Lehmann's bounds on two ¹A₁ levels of BeH₃⁵⁺ (centred triangle, R = 1.25 bohr)

Two electrons move in the continuum around fixed nuclei: Be, H(2) and H(3) form an equilateral triangle, at a distance R from H(1) at its centre, where R = 1.25. In atomic units Ĥ = h₁ + h₂ + 1/r₁₂, with h = −∇²/2 − 1/r_H(1) − 4/r_Be − 1/r_H(2) − 1/r_H(3). Energies omit the nuclear repulsion, 2·1/1.25 + 4/1.25 + 1/2.165 + 2·4/2.165 ≈ 8.957. The point group is C2v, with H(1) at (0, 0, −0.54), Be at (0, 0, 0.71), H(2) at (0, 1.08, −1.16) and H(3) at (0, −1.08, −1.16). In the sector ¹A₁ (totally symmetric), the levels are E₀ ≤ E₁ ≤ …, with each multiplet counted once. Enclose the lowest few together.

Energy bounds are rounded outwards (lower ones and ρ down, upper ones up), and certified gaps are rounded up. The height above E₀ and its percentage come from the printed bounds.

The states of h below −1.13 are counted by the eigenvalues above 1 of its Birman–Schwinger kernel. Expanding that in 2024 Sturmians, with a bound on the rest, shows that eigenvalue number 30 is at most 0.985, so there are only 29: 12×a₁ + 7×b₂ + 7×b₁ + 3×a₂. Gaussian orbitals |i⟩ approximate those, and 4×a₁ + 2×b₂ + 2×b₁ more allow for correlation. Bounds on their residuals prove h ≥ Σ eᵢ|i⟩⟨i| − 1.13(1 − P), where P projects on all 37. These are the main ones used below, with their radius about the centre of charge, their mean inverse distance from each kind of centre (which shows where they sit) and their e:

orbital | √⟨r²⟩ | ⟨1/r_H(1)⟩ | ⟨1/r_Be⟩ | ⟨1/r_H(2)⟩ | e
1a₁ | 0.820 | 0.81 | 3.99 | 0.47 | −9.736
2a₁ | 1.04 | 1.58 | 0.95 | 0.76 | −4.691
3a₁ | 1.8 | 0.56 | 1.04 | 0.41 | −3.235
4a₁ | 1.7 | 0.82 | 0.80 | 0.79 | −2.979
5a₁ | 2.1 | 0.80 | 0.59 | 0.56 | −2.387
6a₁ | 2.2 | 0.57 | 0.54 | 0.46 | −2.163
7a₁ | 3.1 | 0.42 | 0.48 | 0.39 | −1.716

Without repulsion a configuration has its bare energy, the sum of its e. A state with an electron outside P is only known to lie above −9.736 − 1.13 = −10.866, a ceiling on every bound from these orbitals. Bazley's projection restores part of the repulsion: by Cauchy–Schwarz, 1/r₁₂ is at least the operator that is (Q r₁₂ Q)⁻¹ on a set Q of configurations and 0 elsewhere, so that replacement lowers every level.

Alone in Q, a configuration is lifted by 1/⟨r₁₂⟩, which is less than its true ⟨1/r₁₂⟩, while the others stay at their bare energies. The lowest few are:

sector | configuration | bare | ⟨r₁₂⟩ | bare + 1/⟨r₁₂⟩ | ⟨1/r₁₂⟩
¹A₁ | (1a₁)² | −9.736 − 9.736 = −19.472 | 0.5491 | −17.65 | 2.49
¹A₁ | 1a₁ 2a₁ | −9.736 − 4.691 = −14.427 | 1.381 | −13.70 | 0.954
¹A₁ | 1a₁ 3a₁ | −9.736 − 3.235 = −12.971 | 1.376 | −12.24 | 1.02
¹A₁ | 1a₁ 4a₁ | −9.736 − 2.979 = −12.715 | 1.943 | −12.20 | 0.773
¹A₁ | 1a₁ 5a₁ | −9.736 − 2.387 = −12.123 | 2.064 | −11.64 | 0.594
¹A₁ | 1a₁ 6a₁ | −9.736 − 2.163 = −11.899 | 2.189 | −11.44 | 0.538
¹A₁ | 1a₁ 7a₁ | −9.736 − 1.716 = −11.452 | 2.931 | −11.11 | 0.485

That projection supplies a ρ ≤ Eₙ. Take the lowest n Ritz functions ψ of K correlated Gaussians, with upper bounds λ and residuals r = (Ĥ − λ)ψ. If their matrix of (Ĥ − x)(Ĥ − ρ) has k negative eigenvalues, then at least k levels lie between x and ρ, so Eₙ₋ₖ > x. That is Lehmann's bound. Even with half its kinetic energy, h is certified to stay above −19.8. So with T the electrons' kinetic energy and any s > 0, Ĥ + c ≥ (T + s)/2 for c = 39.6 + s/2. Dividing the product by Ĥ + c gives a weighted bound, in which (ρ + c)μ takes the place of ‖r‖² when x is near λ, for a certified μ ≥ 2⟨r|(T + s)⁻¹|r⟩. For comparison, "one by one" estimates the gap from applying that to single functions from the top down, each taking as its ρ the better of the result for the level above and Bazley's bound on it.

¹A₁ has 16·17/2 (a₁⊗a₁) + 9·10/2 (b₂⊗b₂) + 9·10/2 (b₁⊗b₁) + 3·4/2 (a₂⊗a₂) = 232 configurations. With Q made from the lowest orbitals:

orbitals | size of Q | E₀ ≥ | E₁ ≥ | E₂ ≥
1 | 1 | −17.651 | −14.427 | −12.971
2 | 3 | −17.628 | −13.685 | −12.971
3 | 4 | −17.627 | −13.683 | −12.971
4 | 5 | −17.625 | −13.682 | −12.971
6 | 12 | −17.577 | −13.640 | −12.212
9 | 21 | −17.573 | −13.638 | −12.208
13 | 34 | −17.571 | −13.636 | −12.206
29 | 140 | −17.553 | −13.626 | −12.176
33 | 190 | −17.466 | −13.600 | −12.133
37 | 232 | −17.351 | −13.585 | −12.119

Take n = 2, ρ = −12.119, s = 10 and c = 44.6. In brackets is each Ritz value's gap to its weighted lower bound, with both rounded outwards:

K | λ₀ | λ₁ | seconds
8 | −17.058 (1.191) | −13.421 (4.113) | 0.6
16 | −17.118 (0.256) | −13.515 (1.344) | 1.2
32 | −17.132 (0.033) | −13.541 (0.295) | 2.7
64 | −17.1344 (0.0044) | −13.547 (0.030) | 8.6
128 | −17.13473 (0.00039) | −13.5483 (0.0028) | 27
256 | −17.134757 (0.000057) | −13.54839 (0.00036) | 100

At K = 256, the certified gaps compare with the estimates from the matrix's diagonal alone:

level | ‖r‖²/(ρ − λ) | unweighted gap | μ(ρ + c)/(ρ − λ) | weighted gap | one by one
E₀ | 1.27/5.015757 ≈ 0.25 | 0.26 | 8.62×10⁻⁶·32.481/5.015757 ≈ 5.6×10⁻⁵ | 0.000057 | 7.5×10⁻⁵
E₁ | 1.21/1.42939 ≈ 0.85 | 0.85 | 1.53×10⁻⁵·32.481/1.42939 ≈ 0.00035 | 0.00036 | 0.00035

level | leading configurations (uncertified) | best enclosure | height above E₀
E₀ | (1a₁)² 98% | [−17.134814, −17.134757] | —
E₁ | 1a₁ 2a₁ 95% | [−13.54875, −13.54839] | [3.586007, 3.586424] (±0.0058%)